The Ising ferromagnet in a field on a three-dimensional net with coordination 2 and 6, from its Lee–Yang zeros

The infinite net has sites A and B in each cell (r₁,r₂,r₃). The bonds are A–B, A–B(−1,0,0), B–B(0,1,0), B–B(0,0,1) and their translates, where a bare letter means cell 0. Relative to all spins up, each bond of unlike spins has weight u = e^(−2βJ) = 3/4, and each down spin z = e^(−2βh) = 2/3. Bound p = lim (ln Z)/N per site.

Bounds are rounded outwards (lower ones down, upper ones up), and the table's gaps come from the printed numbers.

By Lee and Yang all zeros lie at z = e^(iθ), so p is the mean of g(x) = ½ ln(1/9 + (2/3)x) over x = 2 − 2cos θ in [0, 4], and g's derivatives alternate in sign. The cluster expansion p = Σ bₖzᵏ gives cₖ = ⟨cos kθ⟩ = −k bₖ, and then ⟨x⟩ = 2 − 2c₁, ⟨x²⟩ = 6 − 8c₁ + 2c₂, and so on.

A cell has one site of coordination 2 and one site of coordination 6, four bonds, no triangles and one four-ring. Expanding the density of down spins on Weitz's tree of self-avoiding walks gives, per cell of two sites:
2b₁ = u² + u⁶, so c₁ ≈ −0.3702
2b₂ = −(1/2)u⁴ + 2u⁶ − 2u⁸ + 2u¹⁰ − (5/2)u¹², so c₂ ≈ −0.03096
2b₃ = (4/3)u⁶ − 4u⁸ + 12u¹⁰ − 20u¹² + 17u¹⁴ − 16u¹⁶ + (31/3)u¹⁸, so c₃ ≈ −0.1198
2b₄ = −(9/4)u⁸ + 20u¹⁰ − 59u¹² + 114u¹⁴ − 186u¹⁶ + 204u¹⁸ − 157u²⁰ + 118u²² − (209/4)u²⁴, so c₄ ≈ −0.01886
2b₅ = (61/5)u¹⁰ − 76u¹² + 295u¹⁴ − 772u¹⁶ + 1379u¹⁸ − 1976u²⁰ + 2356u²² − 2072u²⁴ + 1431u²⁶ − 872u²⁸ + (1476/5)u³⁰, so c₅ ≈ −0.03431
2b₆ = 2u¹⁰ − (128/3)u¹² + 368u¹⁴ − 1572u¹⁶ + (13466/3)u¹⁸ − 10050u²⁰ + 17632u²² − (73250/3)u²⁴ + 28438u²⁶ − (55093/2)u²⁸ + (62378/3)u³⁰ − 12824u³² + 6520u³⁴ − (10739/6)u³⁶, so c₆ ≈ 0.02395
The next cₖ are about 0.00219, 0.0440, 0.00629.

For k = 0, 1, …, the moments mₖ = ⟨xᵏ⟩ begin 1, 11225/4096, then about 8.89999, 30.9753, 111.612, 410.545. The means of (4 − x)xᵏ begin 5159/4096, then about 2.06193, 4.62467, 12.2887, 35.9042. These means, and the rules and series below, use the unrounded cₖ.

A Gauss, Radau or Lobatto rule replaces the spectrum by a few weighted nodes with the same moments up to order K, fixing none, one or both ends of x's range as nodes. The others are the roots of a polynomial that is orthogonal under the weight which vanishes at those ends. The rule integrates a Hermite interpolant of g, whose remainder has one sign, so rules with a node at 0 give lower bounds and the others upper bounds.
K = 1: Lobatto gives 0.3149 g(0) + 0.6851 g(4) ≈ −0.346 + 0.350, so p ≥ 0.004.
   Gauss gives g(2.740), so p ≤ 0.331.
K = 2: Radau gives 0.1562 g(0) + 0.8438 g(3.248) ≈ −0.172 + 0.347, so p ≥ 0.175.
   Radau gives 0.5330 g(1.637) + 0.4670 g(4) ≈ 0.049 + 0.239, so p ≤ 0.288.
K = 3: Lobatto gives 0.085051 g(0) + 0.52320 g(2.243) + 0.39175 g(4) ≈ −0.0934 + 0.1240 + 0.2001, so p ≥ 0.230.
   Gauss, from the roots of x² − 4.738x + 4.085, gives 0.3498 g(1.133) + 0.6502 g(3.605) ≈ −0.025 + 0.300, so p ≤ 0.275.
K = 4: Radau, from the roots of x² − 5.318x + 5.968, gives 0.04926 g(0) + 0.3742 g(1.609) + 0.57655 g(3.7089) ≈ −0.0541 + 0.0316 + 0.2736, so p ≥ 0.251.
   Radau, from the roots of x² − 3.776798x + 2.511125, gives 0.2497 g(0.8613) + 0.4386 g(2.915) + 0.3117 g(4) ≈ −0.047 + 0.158 + 0.159, so p ≤ 0.270.

Gaps are relative to the last row's midpoint, p ≈ 0.267.
K | p ≥ | p ≤ | gap/p
5 | 0.2597 | 0.2682 | 3.2%
6 | 0.2635 | 0.2674 | 1.5%
7 | 0.2652 | 0.2671 | 0.71%
8 | 0.26602 | 0.26686 | 0.31%
9 | 0.26640 | 0.26680 | 0.15%
These rules and 9 exact moments took 2 s. The cluster expansion begins with about 0.2468 + 0.006881 + 0.01184 + 0.0009313 ≈ 0.2665. Over a range of z, K = 8 gives:
z | p ≥ | p ≤
1/10 | 0.037219 | 0.037220
1/4 | 0.094175 | 0.094176
1/2 | 0.194326 | 0.194424
2/3 | 0.26602 | 0.26686
3/4 | 0.3032 | 0.3052
9/10 | 0.3701 | 0.3771

The magnetization is M = ⟨(5/9)/(1/9 + (2/3)x)⟩. That function's derivatives have the opposite signs, so the K = 9 rules swap sides and give 0.3996 ≤ M ≤ 0.4058. Using only |cₖ| ≤ 1 beyond order 9 would leave a gap of 0.0090 in p, 23 times the one in the row K = 9.